⁴⁶V in the f7/2–p3/2 shell model with pairing and quadrupole forces, spin 0

⁴⁶V is modelled as three protons and three neutrons outside an inert ⁴⁰Ca core, in the finite basis of the orbits 0f7/2 and 1p3/2 at ε = 0 and 2.1 MeV. They interact only through isovector pairing of time-reversed states, with G = 0.4 MeV (so that a J = 0 pair in one orbit gains (j + ½)G), and the force −0.12 MeV·(r₁r₂/b²)² P₂(cos θ₁₂) between distinct nucleons, for oscillator orbitals of length b. Bound E, the lowest of the 104 levels with spin I = 0.

Bounds are rounded outwards (lower ones down, upper ones up). Gaps come from the printed numbers, and each set of other percentages is rounded to sum to 100%, counting any unlisted rest.

Diagonal elements of the interaction V, in MeV:
f7/2–f7/2, J = 0…7: −2.18, −0.47, −0.27, −0.03, 0.19, 0.30, 0.19, −0.27
f7/2–p3/2, J = 2…5: −0.33, 0.05, 0.49, −0.59 (T = 0) and −0.36, 0.18, 0.12, 0.27 (T = 1)
p3/2–p3/2, J = 0…3: −1.29, −0.10, 0.29, −0.10
Between J = 0 pairs in f7/2, p3/2, V ≈ [−2.18, −1.74; −1.74, −1.29].

Average over all determinants of protons (f7/2)³, neutrons (f7/2)³. Pair counts times means of the unrounded V, isospin 0 then 1, are 5.0625·(−0.064) + 9.9375·0.026 for f7/2–f7/2. With Σε = 0, this centroid, taken without regard to spin, is −0.07.

H is the sum over 15 pairs of V + (ε₁ + ε₂)/5, whose lowest eigenvalues, with their (J, T), are at least −3.259 (0, 1), −0.672 (1, 0), −0.532 (2, 1) and −0.488 (5, 0). So E ≥ 15·(−3.259) ≥ −48.89. By Yang's bound one pair state holds at most 6·20/(2·24) = 5/2 pairs, so filling the multiplets gives E ≥ (15/2)·(−3.259) + (15/2)·(−0.672) ≥ −29.49.

Minimizing ⟨H⟩ over two-body density matrices that obey necessary conditions gives a lower bound. Coupled to good angular momentum, the matrix has 30 entries, with ⟨I²⟩ = 0. D, Q and G require ⟨O†O⟩ ≥ 0 for O = aa, a†a† and a†a, and T1 and T2 require ⟨O†O + OO†⟩ ≥ 0 for a†a†a† and a†a†a, in blocks labelled by the rank and isospin of O. Where a row's optimum clearly violates a block not yet imposed, one is named.
conditions | blocks, largest size | E ≥ | gap | violated eigenvalue | time
D | 12, 3 | −32.01 | 291% | G(1, 0): −0.81 | 10 ms
DQ | 24, 3 | −32.01 | 291% | G(1, 0): −0.81 | 30 ms
DG | 28, 4 | −12.35 | 50% | T2(7/2, 1/2): −0.080 | 30 ms
DQG | 40, 4 | −12.35 | 50% | T2(7/2, 1/2): −0.080 | 40 ms
+T1 | 58, 12 | −12.35 | 50% | T2(7/2, 1/2): −0.080 | 60 ms
+T2 | 79, 34 | −9.91 | 20% | – | 0.3 s
From above, diagonalization (4,280 states, 0.2 s) gives −8.24. So −9.91 ≤ E ≤ −8.24 MeV, with the lower bound from the +T2 row, whose own certificate isn't printed. Gaps to that upper bound are shares of 8.17 MeV, the trial state's gain below the centroid.

In the trial state, the DQG certificate's squares make up its gap of 4.11 MeV (G 55%, D 45%). Of its 16 G blocks, these matter most. Listed, from unrounded values, are the lowest eigenvalue at the DQ optimum, the MeV lost if the block is dropped, its squares' value in the trial state, and the main transitions in its leading square (where that is well determined).
block | eigenvalue | loss | value | transitions
(0, 1) | −0.16 | 2.7 | 1.10 | 57% f7/2→f7/2, 43% p3/2→p3/2
(5, 0) | −0.60 | 0.83 | 0.44 | 63% p3/2→f7/2, 30% f7/2→p3/2, 7% f7/2→f7/2
(3, 0) | −0.81 | 0.75 | 0.32 | 57% p3/2→f7/2, 26% f7/2→p3/2, 13% f7/2→f7/2
(7, 0) | −0.43 | 0.50 | 0.19 | 100% f7/2→f7/2
(1, 0) | −0.81 | 0.31 | 0.08 | –
(2, 0) | −0.60 | 0.075 | 0.08 | 63% p3/2→f7/2, 37% f7/2→p3/2
(4, 0) | −0.60 | 0.030 | 0.06 | 67% p3/2→f7/2, 33% f7/2→p3/2

The orbits' occupations (uncertified), and the number of pairs in the fullest J = 0 isotriplet:
optimum | f7/2 | p3/2 | pairs
DQ | 4.38 | 1.62 | 9.63
DQG | 4.77 | 1.23 | 2.99
+T1 | 4.77 | 1.23 | 2.99
+T2 | 5.15 | 0.85 | 2.54
diagonalization | 5.24 | 0.76 | 2.42

The lowest level of each of these spins, with the same H, has these two lower bounds and upper bound:
I | DQG | +T2 | E ≤
0 | −12.35 | −9.91 | −8.24
1 | −12.34 | −10.23 | −5.75
2 | −12.30 | −10.12 | −6.56
3 | −12.22 | −9.92 | −5.75
4 | −12.10 | −9.65 | −5.66
5 | −11.90 | −9.28 | −5.53
6 | −11.63 | −8.82 | −5.24
These figures can't order I = 1, 2, 3, 4, 5 or 6 against I = 0.